Intermediate Hamiltonians for the Hulthén potential

In the continuum in three dimensions, H = −½∇² + V(r) in atomic units, with V(r) = −0.05/(e^(0.05r) − 1). Bound the lowest level E with ℓ = 1, by splitting off a solvable Coulomb Hamiltonian H₀ and projecting the rest on N functions. Errors, in brackets, are relative to the binding energy.

Bounds are rounded outwards (lower ones down, upper ones up), and the Sturmians' κ and Z in the safe direction. Errors come from the printed numbers.

Write H = H₀ + W with W > 0. By Cauchy–Schwarz, W ≥ Σ|i⟩(B⁻¹)ᵢⱼ⟨j| for any N functions, where Bᵢⱼ = ⟨i|1/W|j⟩. Bazley takes H₀'s lowest eigenstates, so the levels are bounded below by those of an N×N matrix, but capped at the first level of H₀ that is left out. Ritz's upper bound uses ⟨i|W|j⟩ in place of B⁻¹. Integrals and eigenvalues are enclosed in interval arithmetic, and errors are measured from the middle of a validated node count's interval. The tables give that matrix's lowest eigenvalue, the cap, and the resulting bounds.

For ℓ = 1, −0.101042453 < E < −0.101042451, and the next level is between −0.033165 and −0.033164. The base potential −1.05/r leaves W = 1.05/r − 0.05/(e^(0.05r) − 1). H₀'s levels begin −441/3200, −49/800 and −441/12800, and its first two reduced radial functions are r²e^(−21r/40) and (1 − 7r/40)r²e^(−7r/20). In the first, ⟨1/W⟩ ≈ 27.85066, whose inverse 0.0359058 replaces ⟨W⟩ ≈ 0.0371345. For N = 2, with normalized functions, B ≈ [[27.8507, −2.82165], [−2.82165, 36.4005]] and B⁻¹ ≈ [[0.0361900, 0.00280533], [0.00280533, 0.0276896]].
N | matrix's lowest | cap | lower | Ritz | lower, next level
1 | −0.101907 | −49/800 | −0.10191 (0.86%) | −0.10067 (0.37%) | −0.0613 (85%)
2 | −0.101738 | −441/12800 | −0.10174 (0.69%) | −0.10086 (0.18%) | −0.0345 (4.0%)
3 | −0.101683 | −0.02205 | −0.10169 (0.64%) | −0.10090 (0.14%) | −0.03346 (0.89%)
4 | −0.101658 | −49/3200 | −0.10166 (0.61%) | −0.10091 (0.13%) | −0.03344 (0.83%)
6 | −0.101636 | −441/51200 | −0.10164 (0.59%) | −0.10092 (0.12%) | −0.03343 (0.80%)

The deeper base −3.6/r, tuned for N = 6, has the levels −1.62, −0.72 and −0.405. In its lowest state, ⟨1/W⟩ ≈ 0.525917, whose inverse 1.90144 replaces ⟨W⟩ ≈ 2.36471. For N = 2, with normalized functions, B ≈ [[0.525917, −0.182210], [−0.182210, 1.28789]] and B⁻¹ ≈ [[1.99945, 0.282881], [0.282881, 0.816486]].
N | matrix's lowest | cap | lower | Ritz | lower, next level
1 | 0.2814 | −0.72 | −0.720 (613%) | 0.745 (837%) | −0.720 (2070%)
2 | −0.0783 | −0.405 | −0.405 (301%) | −0.064 (37%) | −0.405 (1120%)
3 | −0.100811 | −0.2592 | −0.260 (157%) | −0.0996 (1.4%) | −0.260 (684%)
4 | −0.101334 | −0.18 | −0.180 (78%) | −0.10072 (0.32%) | −0.180 (443%)
6 | −0.101335 | −81/800 | −0.10134 (0.29%) | −0.10072 (0.32%) | −0.1013 (205%)
The cap sets the lower bound on E at N = 1, 2, 3 and 4.

Bound Coulomb states are not complete, but the Sturmians Sₙ, which are r² e^(−κr) times Laguerre polynomials orthonormal in the weight 1/r, are. With a base −Z/r, they make H₀ + ½κ² diagonal, with entries κ(n + 2) − Z for n = 0, 1, …. Projecting W on Sₙ/r then proves E ≥ −½κ² if that diagonal plus B⁻¹ is positive, and no omitted entry is negative. Any Z ≥ 1 keeps W positive, and Z is taken about as large as the omitted entries allow. The Ritz column uses its own κ, at which −½κ² is its result. For N = 1, κ = 0.449638 and Z = 1.34 give the entries −0.440724 and 0.008914, and B⁻¹ ≈ 0.4407253 lifts the first to 1.3×10⁻⁶. For N = 2, κ = 0.44953925 and Z = 1.79 give the entries −0.8909215, −0.44138225 and 0.008157. Then B ≈ [[1.1193840575, 0.060395164691], [0.060395164691, 1.0694025589]], and the sum [[0.0051573635, −0.050606603], [−0.050606603, 0.49657735]] has determinant 1.6×10⁻⁹.
N | κ | Z | lower | Sturmian Ritz | time
1 | 0.449638 | 1.34 | −0.101088 (0.045%) | −0.0997 (1.3%) | 0.2 s
2 | 0.44953925 | 1.79 | −0.10104277 (0.00031%) | −0.101020 (0.022%) | 0.5 s
From below, one Sturmian beats the best result with six bound states.